A sum of squares for a compass model in a field on an infinite decorated chain of three sites per cell

Each site has a spin ½ with Pauli matrices X, Y, Z, and a string is a product of these. H is the sum of h over all shifts of the site numbers by multiples of 3. Enclose the ground-state energy per cell, e₀, for
  (a) h = −X₁X₂ − 4Z₂Z₃ − 2X₃X₆ − Y₁ − Y₂ − Y₃
  (b) h = −2X₁X₂ − Z₂Z₃ − 2X₃X₆ − X₁ − X₂ − X₃
  (c) h = −X₁X₂ − Z₂Z₃ − X₃X₆ − 2Y₁ − 2Y₂ − 2Y₃

Bounds are rounded outwards (lower ones down, upper ones up). Unless stated otherwise, percentages come from the rounded numbers as printed.

(a) Giving each term its own lowest eigenvalue, e₀ ≥ −10. The aim is to write the energy as a constant plus squares A†A, whose means cannot be negative. H is unchanged by shifts. Average the ground state over them, and write ≃ between operators that then have equal means. In A†A, two strings with real coefficients leave a cross term only if they commute, and a relative factor i reverses that. Take
  A₁ = 3 − 2Z₂Z₃ − 2X₃X₆ − Y₃ − iX₃Z₅Y₆
    A₁†A₁ = 19 − 12Z₂Z₃ − 12X₃X₆ − 6Y₃ − 4Z₂Y₃Z₅Y₆ − 4Z₅Z₆ + 2Z₃Z₅Y₆ ≃ 19 − 16Z₂Z₃ − 12X₃X₆ − 6Y₃ − 4Z₂Y₃Z₅Y₆ + 2Z₃Z₅Y₆
  A₂ = 4 − 6Z₅Z₆ − iZ₃X₆ − 3iX₅Z₆ + 2iZ₂Y₃X₆ + 2iX₄Y₅Z₆
    A₂†A₂ = 70 − 48Z₅Z₆ − 12Z₃Z₅Y₆ − 36Y₅ + 24Z₂Y₃Z₅Y₆ − 24X₄X₅ ≃ 70 − 48Z₂Z₃ − 12Z₃Z₅Y₆ − 36Y₂ + 24Z₂Y₃Z₅Y₆ − 24X₁X₂
  A₃ = 3 − X₁X₂ − 3Y₁
    A₃² = 19 − 6X₁X₂ − 18Y₁
Let W = 6A₁†A₁ + A₂†A₂ + 2A₃², and compare it with the energy term by term:
operator | coefficient in W | in 36h
X₁X₂ | −24 + 2·(−6) = −36 | −36
Z₂Z₃ | 6·(−16) − 48 = −144 | −144
X₃X₆ | 6·(−12) = −72 | −72
Y₁ | 2·(−18) = −36 | −36
Y₂ | −36 | −36
Y₃ | 6·(−6) = −36 | −36
Z₂Y₃Z₅Y₆ | 6·(−4) + 24 = 0 | 0
Z₃Z₅Y₆ | 6·2 − 12 = 0 | 0
1 | 6·19 + 70 + 2·19 = 222 | 0
So 36h ≃ W − 222. As ⟨W⟩ ≥ 0, e₀ ≥ −37/6 ≥ −6.1667.

For an upper bound, take the state (unnormalized, with Z = 1 on ↑), repeated every three sites:
  (1 − 4i)|↑↑↑⟩ + i|↑↑↓⟩ + (3 + i)|↑↓↑⟩ − 7|↑↓↓⟩ + (6 + 2i)|↓↑↑⟩ − 3|↓↑↓⟩ + (−1 + 2i)|↓↓↑⟩ − 6i|↓↓↓⟩ on sites 1, 2 and 3, with ⟨Y₁⟩ = 156/167, ⟨Y₂⟩ = 104/167, ⟨X₃⟩ = −110/167, ⟨Y₃⟩ = 40/167, ⟨X₁X₂⟩ = 52/167, ⟨Z₂Z₃⟩ = 117/167
A term's mean is the product of its parts' means in the blocks. This gives ⟨h⟩ = −52/167 − 4·(117/167) − 2·(−110/167)·(−110/167) − 156/167 − 104/167 − 40/167 ≤ −5.7779.

Hence −6.1667 ≤ e₀ ≤ −5.7779, a gap of 6.7% of the trial energy's depth below the spectrum's mean (at 0). A ring of 12 sites gives −5.928 (uncertified). Of the unrounded lower bound's slack in that ring, in shares rounded to add up, the squares in turn hold 48%, 44%, 8%.

(b) Term by term, e₀ ≥ −8. Average as before. Take
  A₁ = Z₂Z₃ − iZ₂Y₃
    A₁†A₁ = 2 − 2X₃
  A₂ = 4 − 2X₃X₆ − 2X₄X₅ − Z₅Z₆
    A₂² = 25 − 16X₃X₆ − 16X₄X₅ − 8Z₅Z₆ + 8X₃X₄X₅X₆ ≃ 25 − 16X₃X₆ − 16X₁X₂ − 8Z₂Z₃ + 8X₃X₄X₅X₆
Let W = 4A₁†A₁ + A₂²:
operator | in W | in 8h
X₁X₂ | −16 | −16
Z₂Z₃ | −8 | −8
X₃X₆ | −16 | −16
X₁ | 0 | −8
X₂ | 0 | −8
X₃ | 4·(−2) = −8 | −8
X₃X₄X₅X₆ | 8 | 0
1 | 4·2 + 25 = 33 | 0
So 8h ≃ W − 33 − 8X₁ − 8X₂ − 8X₃X₄X₅X₆. As ⟨W⟩ ≥ 0 and no string's mean exceeds 1 in size, e₀ ≥ (−33 − 8 − 8 − 8)/8 = −57/8 = −7.125.

For an upper bound, take the state, repeated every three sites:
  7|↑↑↑⟩ + 6|↑↑↓⟩ + 6|↑↓↑⟩ + 7|↑↓↓⟩ + 7|↓↑↑⟩ + 6|↓↑↓⟩ + 6|↓↓↑⟩ + 7|↓↓↓⟩ on sites 1, 2 and 3, with ⟨X₁⟩ = 1, ⟨X₂⟩ = ⟨X₃⟩ = ⟨X₁X₂⟩ = 84/85, ⟨Z₂Z₃⟩ = 13/85
This gives ⟨h⟩ = −2·(84/85) − 13/85 − 2·(84/85)·(84/85) − 1 − 84/85 − 84/85 ≤ −7.0591.

Hence −7.125 ≤ e₀ ≤ −7.0591, a gap of 0.93% of the trial energy's depth below the spectrum's mean (at 0). A ring of 12 sites gives −7.062. The squares hold 12%, 63%, and the leftover terms 25%.

(c) Term by term, e₀ ≥ −9. Average as before. Take
  A₁ = 5 − Z₂Z₃ − 2X₃X₆ − 4Y₃
    A₁² = 46 − 10Z₂Z₃ − 20X₃X₆ − 40Y₃
  A₂ = 4 − 4Y₂ − iX₁Z₂ + iX₂Z₃
    A₂†A₂ = 34 − 32Y₂ − 8X₁X₂ − 8Z₂Z₃
  A₃ = 4 − 4Y₁ − iZ₁X₂
    A₃†A₃ = 33 − 32Y₁ − 8X₁X₂
Let W = 4A₁² + 5A₂†A₂ + 5A₃†A₃:
operator | in W | in 80h
X₁X₂ | 5·(−8) + 5·(−8) = −80 | −80
Z₂Z₃ | 4·(−10) + 5·(−8) = −80 | −80
X₃X₆ | 4·(−20) = −80 | −80
Y₁ | 5·(−32) = −160 | −160
Y₂ | 5·(−32) = −160 | −160
Y₃ | 4·(−40) = −160 | −160
1 | 4·46 + 5·34 + 5·33 = 519 | 0
So 80h ≃ W − 519. Thus e₀ ≥ −6.4875.

For an upper bound, take the state, repeated every three sites:
  −5i|↑↑↑⟩ + (4 + i)|↑↑↓⟩ + 5|↑↓↑⟩ + (−1 + 6i)|↑↓↓⟩ + 6|↓↑↑⟩ + (−1 + 5i)|↓↑↓⟩ + 4i|↓↓↑⟩ + (−5 − i)|↓↓↓⟩ on sites 1, 2 and 3, with ⟨Y₁⟩ = 51/52, ⟨Y₂⟩ = ⟨Y₃⟩ = 25/26, ⟨X₃⟩ = −5/26, ⟨X₁X₂⟩ = ⟨Z₂Z₃⟩ = 5/26
This gives ⟨h⟩ = −5/26 − 5/26 − (−5/26)·(−5/26) − 2·(51/52) − 2·(25/26) − 2·(25/26) = −4211/676 ≤ −6.2292.

Hence −6.4875 ≤ e₀ ≤ −6.2292, a gap of 4.1% of the trial energy's depth below the spectrum's mean (at 0). A ring of 12 sites gives −6.370. The squares hold 94%, 5%, 1%.